One hole at infinite repulsion on a graph of eight sites and twelve bonds

Seven electrons, at most one to a site, move with the hopping T for each spin, whose one-particle matrix is also called T. For this Hamiltonian H, enclose the lowest eigenvalue E₀, and compare it with the fully polarized states, for
  (a) T = (3c₁†c₂ + 2c₁†c₃ + 3c₂†c₃ + 2c₂†c₄ + 2c₂†c₅ + 2c₃†c₄ + 3c₃†c₆ + 3c₄†c₅ + 3c₄†c₇ + 2c₅†c₇ + 3c₅†c₈ + 2c₆†c₈ + h.c.)
  (b) T = (c₁†c₂ + 3c₁†c₃ + c₂†c₃ + 2c₂†c₄ + 3c₂†c₅ + 3c₃†c₄ + 2c₃†c₆ + c₄†c₅ + c₄†c₇ + 3c₅†c₇ + 2c₅†c₈ + 3c₆†c₈ + h.c.)
  (c) T = (c₁†c₂ + 3c₁†c₃ + c₂†c₃ + c₂†c₄ + c₂†c₅ + c₃†c₄ + c₃†c₆ + c₄†c₅ + c₄†c₇ + 3c₅†c₇ + c₅†c₈ + 3c₆†c₈ + h.c.)

Bounds are rounded outwards (lower ones down, upper ones up). Percentages come from the rounded numbers as printed.

(a) Split a state by the hole's site. Each hop maps one part unitarily onto another, so by Cauchy–Schwarz the energy is at least that of one particle whose amplitudes are the parts' norms, with every hopping negative (Nagaoka). For a positive vector, the least ratio of image to vector bounds that matrix from below. The negative hoppings map (13, 22, 20, 22, 20, 10, 13, 10) to (−106, −183, −166, −183, −166, −80, −106, −80), so E₀ ≥ −183/22 ≥ −8.3182.

Among polarized electrons the hole moves with −T. Here −T already has only negative hoppings, so a polarized state is a ground state. The amplitudes (5, 9, 8, 9, 8, 4, 5, 4) go to (−43, −73, −67, −73, −67, −32, −43, −32), and ⟨H⟩ = −3072/372 = −256/31 ≤ −8.2580.

Hence −8.3182 ≤ E₀ ≤ −8.2580, a gap of 0.73% of the trial energy's depth below the spectrum's mean (at 0). Numerically (uncertified) E₀ ≈ −8.2614, so the lower bound has 94% of the slack.

(b) The negative hoppings map (14, 23, 24, 23, 24, 13, 14, 13) to (−95, −156, −160, −156, −160, −87, −95, −87), so E₀ ≥ −95/14 ≥ −6.7858.

Here −T already has only negative hoppings, so a polarized state is a ground state. The amplitudes (3, 5, 5, 5, 5, 3, 3, 3) go to (−20, −33, −35, −33, −35, −19, −20, −19), and ⟨H⟩ = −914/136 = −457/68 ≤ −6.7205.

Hence −6.7858 ≤ E₀ ≤ −6.7205, a gap of 0.97% of the trial energy's depth below the spectrum's mean (at 0). Numerically E₀ ≈ −6.7276, so the lower bound has 89% of the slack.

(c) The negative hoppings map (18, 17, 22, 17, 22, 14, 18, 14) to (−83, −79, −102, −79, −102, −64, −83, −64), so E₀ ≥ −79/17 ≥ −4.6471.

Here −T already has only negative hoppings, so a polarized state is a ground state. The amplitudes (4, 4, 5, 4, 5, 3, 4, 3) go to (−19, −18, −23, −18, −23, −14, −19, −14), and ⟨H⟩ = −610/132 = −305/66 ≤ −4.6212.

Hence −4.6471 ≤ E₀ ≤ −4.6212, a gap of 0.56% of the trial energy's depth below the spectrum's mean (at 0). Numerically E₀ ≈ −4.6229, so the lower bound has 93% of the slack.